One electron on the bare nuclei of C₂H₅FO (SMILES CC(O)F)

The 9 nuclei of C₂H₅FO are fixed by this idealized Z-matrix, in bohr and degrees:
C1
C2 C1 2.85
O3 C2 2.65 C1 110
F4 C2 2.55 C1 110 O3 −115
H5 C1 2.05 C2 111 O3 175
H6 C1 2.05 C2 111 O3 −60
H7 C1 2.05 C2 111 O3 60
H8 C2 2.05 C1 112 H5 −60
H9 O3 1.85 C2 103 C1 −125
One nonrelativistic electron in ℝ³ has H = −½Δ − Σ Zᵢ/rᵢ in atomic units. We enclose the deepest levels of this ion, C₂H₅FO³³⁺.

Bounds are rounded outwards (lower ones down, upper ones up). Percentages come from the printed numbers.

Near a nucleus Z, the other 8 attract by Φ + U₁ + U₂ + …, where the multipole Uₗ has the angular mean square (Mₗrˡ)²/(2l+1), so M₁ is the field. Its 1s level should be near e = −Z²/2 − Φ. Distances are shown rounded, but all sums use them unrounded.
C1: Φ = 6/2.85 + 8/4.51 + 9/4.43 + 3×1/2.05 + 1/4.09 + 1/5.68 ≈ 7.798, so e ≈ −25.798. The fields, 0.74 from C2, 0.46 from F4, 0.39 from O3, 0.24 from H5 and 4 more, combine to M₁ = 1.30; M₂ = 0.282 and M₃ = 0.202.
C2: Φ = 6/2.85 + 8/2.65 + 9/2.55 + 3×1/4.06 + 1/2.05 + 1/3.56 ≈ 10.161, so e ≈ −28.161. The fields, 1.4 from F4, 1.1 from O3, 0.74 from C1, 0.24 from H8 and 4 more, combine to M₁ = 1.13; M₂ = 0.338 and M₃ = 0.399.
O3: Φ = 6/4.51 + 6/2.65 + 9/4.12 + 1/6.29 + 2×1/5.03 + 1/3.91 + 1/1.85 ≈ 7.133, so e ≈ −39.133. The fields, 0.85 from C2, 0.53 from F4, 0.30 from C1, 0.29 from H9 and 4 more, combine to M₁ = 1.65; M₂ = 0.397 and M₃ = 0.172.
F4: Φ = 6/4.43 + 6/2.55 + 8/4.12 + 1/4.97 + 1/6.20 + 1/4.90 + 1/3.73 + 1/3.79 ≈ 6.748, so e ≈ −47.248. The fields, 0.92 from C2, 0.47 from O3, 0.31 from C1, 0.072 from H8 and 4 more, combine to M₁ = 1.72; M₂ = 0.460 and M₃ = 0.144.

Cutting space into disjoint balls and their exterior, with Neumann conditions, lowers every level. For a nucleus alone in a ball of radius d, the slopes of hydrogen's regular s and p solutions at Zd give floors, in units of Z²: F (d = 1.1) has its first two levels above −0.501×81 and −0.142×81; O (d = 1) has its first two levels above −0.501×64 and −0.159×64; C (d = 0.9) has its first two levels above −0.504×36 and −0.183×36; H (d = 0.6) has no level under −2.557. In C2's ball the others attract by at most Σ Z/(distance − 0.9) ≈ 6/1.95 + 8/1.75 + 9/1.65 + 3×1/3.16 + 1/1.15 + 1/2.66, which rounds up to 15.3. The exterior's potential is harmonic, so it is lowest on some ball's surface. For each ball, here are that attraction, the floors under its first two levels, and the floor under the potential on its surface.
ball | others | first | second | surface
C1 | 11.0 | −29.2 | −17.6 | −17.7
C2 | 15.3 | −33.5 | −21.9 | −22.0
O3 | 10.5 | −42.6 | −20.7 | −18.5
F4 | 10.1 | −50.7 | −21.7 | −18.3
H9 (the worst H) | 13.2 | −15.8 | – | −14.9
So at most 4 levels lie under ρ = −22, set by C2's surface, and the ground energy is at least −50.7, against −578 for the united atom.

With that count, Temple's lower bound lies about σ²/(−22 − e) under the energy of a trial function with variance σ². A plain 1s has σ² ≈ M₁²/Z² + 9M₂²/2Z⁴ + 45M₃²/Z⁶. The factor 1 + Σ Uₗ(1/(lZ²) + r/((l+1)Z)), over l ≤ L, cancels those multipoles and gains about 9M₁²/4Z⁴ + 15M₂²/2Z⁶ + 525M₃²/8Z⁸.
C1: σ² ≈ 1.30²/36 + 0.282²/288 + 0.202²/1037 ≈ 0.047, and with every remainder bounded it is at most 0.048, costing 0.048/3.80 = 0.013. Polarizing gains 0.0029 + 1.3×10⁻⁵ + 1.6×10⁻⁶, and leaves σ² ≤ 0.00062, 0.00015, 9.6×10⁻⁵ for L = 1, 2, 3.
C2: σ² ≈ 1.13²/36 + 0.338²/288 + 0.399²/1037 ≈ 0.036, and with every remainder bounded it is at most 0.037, costing 0.037/6.16 = 0.0060. Polarizing gains 0.0022 + 1.8×10⁻⁵ + 6.2×10⁻⁶, and leaves σ² ≤ 0.00064, 0.00026, 7.0×10⁻⁵ for L = 1, 2, 3.
O3: σ² ≈ 1.65²/64 + 0.397²/910 + 0.172²/5825 ≈ 0.043, and with every remainder bounded it is at most 0.043, costing 0.043/17.1 = 0.0025. Polarizing gains 0.0015 + 4.5×10⁻⁶ + 1.2×10⁻⁷, and leaves σ² ≤ 0.00026, 2.5×10⁻⁵, 1.9×10⁻⁵ for L = 1, 2, 3.
F4: σ² ≈ 1.72²/81 + 0.460²/1458 + 0.144²/11810 ≈ 0.037, and with every remainder bounded it is at most 0.037, costing 0.037/25.2 = 0.0015. Polarizing gains 0.0010 + 3.0×10⁻⁶ + 3.2×10⁻⁸, and leaves σ² ≤ 0.00020, 1.1×10⁻⁵, 7.9×10⁻⁶ for L = 1, 2, 3.

Lehmann's method treats the 4 functions together: if (H−λ)(H−ρ) is negative on the span of m of them, m levels lie between λ and ρ. Terms between sites are bounded by Cauchy–Schwarz. This and Ritz's upper bounds take 0.4 s of interval arithmetic. The table has each level's enclosure without polarization, its widths before rounding as L grows, and the best enclosure.
level | near | L=0 | widths at L=1, 2, 3 | best | width/Φ
1 | F4 | [−47.2497, −47.2482] | 8×10⁻⁶, 4×10⁻⁷, 3×10⁻⁷ | [−47.2492369, −47.2492365] | 6×10⁻⁶%
2 | O3 | [−39.1351, −39.1325] | 1×10⁻⁵, 1×10⁻⁶, 9×10⁻⁷ | [−39.1340444, −39.1340434] | 1×10⁻⁵%
3 | C2 | [−28.1668, −28.1607] | 0.0001, 4×10⁻⁵, 1×10⁻⁵ | [−28.16303, −28.16301] | 0.0002%
4 | C1 | [−25.811, −25.797] | 0.0002, 4×10⁻⁵, 2×10⁻⁵ | [−25.80054, −25.80050] | 0.0005%

The C levels spread over at least 2.36, from C2 up to C1. To more digits C1's e is in [−25.7975339, −25.7975338], so level 4 lies between 0.00296 and 0.00301 below it. The balls' −50.7 was 7.3% too low.